Two atoms in a one-dimensional trap with a point barrier

Atoms A and B of masses 3 and 1 move on a continuous line, each in a harmonic trap with ħ = ω = 1, at whose centre sits a fixed point barrier C. Pairs repel by gδ(x − x′), with g(AB) = 2, g(AC) = 5 and g(BC) = 3. E is the third level of even parity.

Bounds are rounded outwards (lower ones down, upper ones up). Gaps come from the printed numbers.

In mass-scaled coordinates this is a plane oscillator, where a pair of reduced mass μ makes a δ line of strength γ = g√μ: 2√(3/4) = 1.7321 for AB, 5√3 = 8.6603 for AC and 3√1 = 3.0000 for BC. Each ordering fills a wedge of angle φ, with cos²φ = (3/4) × 3/3² = 1/4 (60.00°) for BAC, cos²φ = (3/4) × 1/1² = 3/4 (30.00°) for ABC and φ = 90° for ACB. Free levels are 1, 3, 3, 3, 5, 5, 5, 5, …, and hard cores on all three pairs give 3 + 180°/90.00° in ACB, so 3 ≤ E ≤ 5.

In the free states with (2, 0), (1, 1) and (0, 2) quanta along and across AB, √π V = 1.7321 × [[1, 0, 0], [0, 0, 0], [0, 0, 1/2]] + 8.6603 × [[11/32, −0.0765, 9/32], [−0.0765, 9/16, 0.3827], [9/32, 0.3827, 19/32]] + 3.0000 × [[19/32, −0.3827, 9/32], [−0.3827, 9/16, 0.0765], [9/32, 0.0765, 11/32]] ≈ [[6.490, −1.811, 3.279], [−1.811, 6.559, 3.544], [3.279, 3.544, 7.039]], with eigenvalues 0.912, 8.325 and 10.850, so first order estimates 3 + 8.325/√π = 7.697, beyond even the hard-core value.

Weinstein weakens each line by letting it act on only n Hermite modes. With G their free resolvent, each negative eigenvalue of 1/γ + G(ε) is a level lifted above ε. Take ε = 3.5 and the mode exp(−x²/2), which leaves 3 for the motion across. On one line G = Γ(−1.25)/2Γ(−0.75) = −0.4055869. Between lines √π G = Σⱼ C(2j, j) 4⁻ʲ cos²ʲφ/(2j + 1 − ε):
AB and AC: −1/2.5 − (1/8)/0.5 + (3/128)/1.5 + (5/1024)/3.5 + 0.00107/5.5 + …, so the whole series gives G = −0.3569890
AB and BC: −1/2.5 − (3/8)/0.5 + (27/128)/1.5 + (135/1024)/3.5 + 0.0865/5.5 + …, so G = −0.5289420
AC and BC: −1/2.5, so G = −0.2256758.
On AB, AC and BC, 1/γ + G = [[0.5773503 − 0.4055869, −0.3569890, −0.5289420], [−0.3569890, 0.1154701 − 0.4055869, −0.2256758], [−0.5289420, −0.2256758, 0.3333333 − 0.4055869]], with eigenvalues −0.808, −4.8×10⁻⁶ and 0.618. Of four free levels under 3.5, two can stay, so E ≥ 3.5. At 3.55, [[0.234, −0.339, −0.483], [−0.339, −0.228, −0.221], [−0.483, −0.221, −0.010]] lifts one of four, too few.

Rayleigh–Ritz with polynomials in each wedge's polar coordinates gives upper bounds. Gaps are relative to the shift from 3, about 1.57.
n | trial functions | lower | upper | gap | time
1 | hard cores | 3.50 | 5.00 | 96% | 0.10 s
2 | 19 | 4.27 | 4.87 | 38% | 0.12 s
4 | 61 | 4.5702 | 4.5751 | 0.31% | 0.15 s
8 | 127 | 4.57391 | 4.57466 | 0.048% | 0.23 s
16 | 271 | 4.57446 | 4.57466 | 0.013% | 0.52 s
32 | 433 | 4.574602 | 4.574658 | 0.0036% | 1.5 s
So 4.574602 ≤ E ≤ 4.574658. Eight modes give 4.433 without AB (whose trial ⟨V⟩ is 0.069), 3.815 without AC (whose trial ⟨V⟩ is 0.088) and 3.862 without BC (whose trial ⟨V⟩ is 0.313).

The same methods enclose the other low levels of this symmetry.
level | free | bounds (lower at n = 8) | all cores hard
lowest | 1 | [2.7469, 2.7481] | 1 + 180°/90.00° ≈ 3.000 in ACB
second | 3 | [3.47883, 3.47901] | 1 + 180°/60.00° ≈ 4.000 in BAC
fourth | 3 | [4.6929, 4.6961] | 1 + 360°/90.00° ≈ 5.000 in ACB
fifth | 5 | [5.35372, 5.35393] | 3 + 180°/60.00° ≈ 6.000 in BAC
sixth | 5 | [5.50912, 5.50946] | 1 + 360°/60.00° ≈ 7.000 in BAC

Scaling all couplings:
g(AB), g(AC), g(BC) | lower at n = 16 | upper
0.2, 0.5, 0.3 | 3.417850 | 3.417863
1, 2.5, 1.5 | 4.200887 | 4.200983
4, 10, 6 | 4.81026 | 4.81046
20, 50, 30 | 4.96507 | 4.96529